The order of the low levels of LiH₄⁵⁺ (centred tetrahedron, R = 2.5 bohr)

Two electrons move in the continuum around fixed nuclei: H(1), H(2), H(3) and H(4) form a regular tetrahedron, at a distance R from Li at its centre, where R = 2.5. In atomic units Ĥ = h₁ + h₂ + 1/r₁₂, with h = −∇²/2 − 3/r_Li − 1/r_H(1) − 1/r_H(2) − 1/r_H(3) − 1/r_H(4). Energies omit the nuclear repulsion, 4·3/2.5 + 6·1/4.082 ≈ 6.270. The point group is Td, with Li at (0, 0, 0) and H(1) at (1.44, 1.44, 1.44) and the others placed by symmetry. Levels are numbered 1¹A₁, 2¹A₁, … in each sector. How much of their order can be proved?

Bounds are rounded outwards (lower ones down, upper ones up). Gaps come from the printed numbers.

The states of h below −1.29 are counted by the eigenvalues above 1 of its Birman–Schwinger kernel. Expanding that in 1925 Sturmians, with a bound on the rest, shows that eigenvalue number 22 is at most 0.965, so there are only 21: 4×a₁ + 4×t₂ + e + t₁. Gaussian orbitals |i⟩ approximate those, and 2×t₂ + 2×a₁ more allow for correlation. Bounds on their residuals prove h ≥ Σ eᵢ|i⟩⟨i| − 1.29(1 − P), where P projects on all 29. These are the main ones used below, with their radius about the centre of charge, their mean inverse distance from each kind of centre (which shows where they sit) and their e:

orbital | √⟨r²⟩ | ⟨1/r_Li⟩ | ⟨1/r_H(1)⟩ | e
1a₁ | 0.577 | 3.00 | 0.40 | −6.101
1t₂ | 1.81 | 0.74 | 0.43 | −2.749
2a₁ | 2.05 | 0.76 | 0.43 | −2.743
2t₂ | 2.48 | 0.53 | 0.47 | −2.097
1e | 2.6 | 0.46 | 0.35 | −1.819
3a₁ | 2.8 | 0.60 | 0.45 | −1.796

Without repulsion a configuration has its bare energy, the sum of its e. A state with an electron outside P is only known to lie above −6.101 − 1.29 = −7.391, a ceiling on every bound from these orbitals. Bazley's projection restores part of the repulsion: by Cauchy–Schwarz, 1/r₁₂ is at least the operator that is (Q r₁₂ Q)⁻¹ on a set Q of configurations and 0 elsewhere, so that replacement lowers every level. Here Q holds all 841 products, and the true Ĥ in the same space gives upper bounds (35 s). Each gap is relative to the level's distance below the one-electron ion at −6.100.

level | leading configuration (uncertified) | its bare energy | lower | upper | gap
1¹A₁ | (1a₁)² 96% | −6.101 − 6.101 = −12.202 | −10.631 | −10.467 | 3.8%
1³A₁ | 1a₁ 2a₁ 97% | −6.101 − 2.743 = −8.844 | −8.309 | −8.299 | 0.45%
1³T₂ | 1a₁ 1t₂ 93% | −6.101 − 2.749 = −8.850 | −8.254 | −8.240 | 0.65%
2¹A₁ | 1a₁ 2a₁ 89% | −6.101 − 2.743 = −8.844 | −8.240 | −8.203 | 1.8%
1¹T₂ | 1a₁ 1t₂ 88% | −6.101 − 2.749 = −8.850 | −8.224 | −8.200 | 1.1%
2³T₂ | 1a₁ 2t₂ 93% | −6.101 − 2.097 = −8.198 | −7.726 | −7.687 | 2.5%
2¹T₂ | 1a₁ 2t₂ 86% | −6.101 − 2.097 = −8.198 | −7.707 | −7.657 | 3.2%
1³E | 1a₁ 1e over 99% | −6.101 − 1.819 = −7.920 | −7.515 | −7.461 | 4.0%
1¹E | 1a₁ 1e over 99% | −6.101 − 1.819 = −7.920 | −7.514 | −7.458 | 4.1%
2³A₁ | 1a₁ 3a₁ 96% | −6.101 − 1.796 = −7.897 | −7.456 | −7.421 | 2.6%

The same calculation puts every other level at −7.406 or above, so exactly 2·1 + 1·2 + 4·3 + 1·6 + 2·9 = 40 states lie lower, counting each level's spin and spatial degeneracy. The proved order is 1¹A₁ < 1³A₁ < {1³T₂, 2¹A₁, 1¹T₂} < {2³T₂, 2¹T₂} < {1³E, 1¹E} < 2³A₁, with chains of overlapping enclosures in braces. Within braces, 1³T₂ lies below 1¹T₂.

Separate Temple–Lehmann bounds with correlated Gaussians narrow 1¹A₁ to [−10.4804430, −10.4804049], 1³A₁ to [−8.302492, −8.302051] and 1³T₂ to [−8.242983, −8.242759]. That sharpens the order to 1¹A₁ < 1³A₁ < 1³T₂ < {2¹A₁, 1¹T₂} < {2³T₂, 2¹T₂} < {1³E, 1¹E} < 2³A₁.

Where one configuration makes up at least half of both a triplet and a singlet of the same symmetry, the best of these enclosures test Hund's rule. The means are those of the pure configuration in each spin:

configuration | levels | ⟨r₁₂⟩ | ⟨1/r₁₂⟩ | singlet − triplet | lower level
1a₁ 2a₁ | 1³A₁, 2¹A₁ | 2.01, 1.98 | 0.575, 0.708 | [0.062051, 0.099492] | triplet
1a₁ 1t₂ | 1³T₂, 1¹T₂ | 1.79, 1.71 | 0.669, 0.766 | [0.018759, 0.042983] | triplet
1a₁ 2t₂ | 2³T₂, 2¹T₂ | 2.40, 2.37 | 0.501, 0.539 | [−0.020, 0.069] | undecided
1a₁ 1e | 1³E, 1¹E | 2.49, 2.49 | 0.458, 0.463 | [−0.053, 0.057] | undecided